Handy–Bessis bounds for the potential 3/r⁴ − 1/r³ + r (two dimensions, ℓ = 0)

A particle in two dimensions has H = p² + V(r), with V = 3/r⁴ − 1/r³ + r and ħ = 2m = 1. Its angular momentum is ℓ = 0. Bound the lowest level of this sector, E₀.

Bounds, including derived ones, are rounded outwards (lower ones down, upper ones up). Widths and widening factors come from the printed numbers.

The reduced radial function u obeys −u″ + Uu = Eu, with U = 3r⁻⁴ − r⁻³ − 0.25r⁻² + r, and vanishes at the origin faster than any power. The lowest state has no node, so μₜ = ∫rᵗu dr are the moments of a positive measure. For a test function h, (H − E)h = R with
  R = −h″ + (r − 0.25r⁻² − r⁻³ + 3r⁻⁴ − E)h.
At E = E₀, ∫Ru dr = 0. Taking h = rᵗ for any integer t gives
  μₜ₊₁ − Eμₜ − 0.25(2t − 1)²μₜ₋₂ − μₜ₋₃ + 3μₜ₋₄ = 0
With μ₀ = 1, in terms of E, μ₁, μ₋₁, μ₂ and μ₋₂,
  μ₋₄ = (12E − 12μ₁ + 4Eμ₁ + μ₋₁ − 4μ₂ + 7μ₋₂)/36
  μ₋₅ = (−144 + 48E − 48μ₁ + 124Eμ₁ + 31μ₋₁ + 144Eμ₋₁ − 124μ₂ + 136μ₋₂)/432
  μ₋₃ = (4Eμ₁ + μ₋₁ − 4μ₂ + 4μ₋₂)/12
  μ₋₆ = (−144 + 948E − 948μ₁ + 424Eμ₁ − 326μ₋₁ + 144Eμ₋₁ − 424μ₂ + 661μ₋₂ + 432Eμ₋₂)/1296

Their Hankel matrix must be positive, also when weighted by r. Where that fails, some h has R > 0, which the integral above forbids at E₀. At E = 2.5,
  h = r³ − 10r² + 28r − 10 − 3r⁻¹ + 2r⁻²
  h″ = 6r − 20 − 6r⁻³ + 12r⁻⁴
  R = r⁴ − 12.5r³ + 53r² − 86.25r + 43.5 + 15.5r⁻¹ − 60.5r⁻² + 100.75r⁻³ − 39.5r⁻⁴ − 11r⁻⁵ + 6r⁻⁶
R is positive for r > 0, with minimum 0.41 at r ≈ 1.67. As h > 0 too, the local energy E + R/h exceeds E, and E₀ > 2.5 (Barta).
At E = 2.6,
  h = r⁴ + 500r³ − 4600r² + 13700r − 11900 + 5000r⁻¹ − 1000r⁻² + 100r⁻³
  h″ = 12r² + 3000r − 9200 + 10000r⁻³ − 6000r⁻⁴ + 1200r⁻⁵
  R = r⁵ + 497.4r⁴ − 5900r³ + 25647.75r² − 50646r + 45793 − 11325r⁻¹ − 21825r⁻² + 41490r⁻³ − 34450r⁻⁴ + 14775r⁻⁵ − 3100r⁻⁶ + 300r⁻⁷
R is positive for r > 0, with minimum 20 at r ≈ 1.65. Also h > 0, so E₀ > 2.6.
At E = 3.5,
  h = r⁴ − 18r³ + 118r² − 324r + 322 − 127r⁻¹ + 17r⁻² + r⁻³
  h″ = 12r² − 108r + 236 − 254r⁻³ + 102r⁻⁴ + 12r⁻⁵
  R = r⁵ − 21.5r⁴ + 181r³ − 749.25r² + 1567.5r − 1498.5 + 370.5r⁻¹ + 539r⁻² − 1011.75r⁻³ + 986.75r⁻⁴ − 410.25r⁻⁵ + 50r⁻⁶ + 3r⁻⁷
R is positive for r > 0, with minimum 0.28 at r ≈ 1.17. Here h changes sign at r ≈ 0.783 and 4.80. Kept only where h < 0, so that hR < 0, the test function is a trial state of energy below E, so E₀ < 3.5.
The table has the best bounds found as more moments are used, each with an exactly checked h. Diagonalization guides the search for E. The interval's width is relative to the first excitation energy in this sector, E₁ − E₀ ≈ 1.72.

moments | matrix size | E₀ | width | seconds
r⁻⁴ to r² | 4 | ≥ 1.68 | — | 0.03
r⁻⁵ to r³ | 5 | ≥ 1.68 | — | 0.04
r⁻⁶ to r⁴ | 6 | ≥ 2.65 | — | 0.05
r⁻⁷ to r⁵ | 7 | [2.72, 3.39] | 0.39 | 0.06
r⁻⁸ to r⁶ | 8 | [2.87, 3.15] | 0.16 | 0.07
r⁻⁹ to r⁷ | 9 | [2.956, 3.13] | 0.10 | 0.08
r⁻¹¹ to r⁹ | 11 | [3.0018, 3.022] | 0.012 | 0.1
r⁻¹³ to r¹¹ | 13 | [3.0034, 3.0069] | 0.0020 | 0.2
r⁻¹⁵ to r¹³ | 15 | [3.00519, 3.00569] | 2.9×10⁻⁴ | 0.2
r⁻¹⁷ to r¹⁵ | 17 | [3.005583, 3.005646] | 3.7×10⁻⁵ | 0.3
r⁻²¹ to r¹⁹ | 21 | [3.0056063, 3.00560745] | 6.7×10⁻⁷ | 0.6

With moments from r⁻¹¹ to r⁹: leaving out the matrix weighted by r widens the interval to [2.77, 3.022], by a factor of 12.

E₀ is concave in the coefficient of r in V, with slope ⟨r⟩. The same method gives E₀ ≥ 2.8711125 at 0.94 and E₀ ≥ 3.1380948 at 1.06. The chords to E₀ ≤ 3.00560745 at 1 put ⟨r⟩ in [2.208, 2.242], and diagonalization gives 2.224.

Let E* be the lowest level for ℓ = 1. With test functions h,
  R = −h″ + (r + 0.75r⁻² − r⁻³ + 3r⁻⁴ − E)h
  μₜ₊₁ − Eμₜ − 0.25(2t + 1)(2t − 3)μₜ₋₂ − μₜ₋₃ + 3μₜ₋₄ = 0
  μ₋₄ = (12E − 12μ₁ + 4Eμ₁ − 3μ₋₁ − 4μ₂ − 5μ₋₂)/36
  μ₋₅ = (−144 + 48E − 48μ₁ + 76Eμ₁ − 57μ₋₁ + 144Eμ₋₁ − 76μ₂ + 40μ₋₂)/432
  μ₋₃ = (4Eμ₁ − 3μ₋₁ − 4μ₂ + 4μ₋₂)/12
At E = 2.8,
  h = r³ − 10r² + 28r − 8.4 − 5r⁻¹ + 3r⁻²
  h″ = 6r − 20 − 10r⁻³ + 18r⁻⁴
  R = r⁴ − 12.8r³ + 56r² − 92.05r + 30.02 + 51r⁻¹ − 72.7r⁻² + 98.65r⁻³ − 35.95r⁻⁴ − 18r⁻⁵ + 9r⁻⁶
R is positive for r > 0, with minimum 0.29 at r ≈ 1.85. Also h > 0, so E* > 2.8.
At E = 4,
  h = r⁴ − 20r³ + 144r² − 430r + 456.6 − 180r⁻¹ + 20r⁻² + 3r⁻³
  h″ = 12r² − 120r + 288 − 360r⁻³ + 120r⁻⁴ + 36r⁻⁵
  R = r⁵ − 24r⁴ + 224r³ − 1017.25r² + 2280.6r − 2163.4 + 213.5r⁻¹ + 1127.45r⁻² − 1533.6r⁻³ + 1444.8r⁻⁴ − 593.75r⁻⁵ + 57r⁻⁶ + 9r⁻⁷
R is positive for r > 0, with minimum 1.0 at r ≈ 1.24. Here h changes sign at r ≈ 0.918 and 5.24, so E* < 4.
Moments from r⁻²¹ to r¹⁹ put E* in [3.2737402, 3.2737423], and E* − E₀ in [0.26813275, 0.26813600].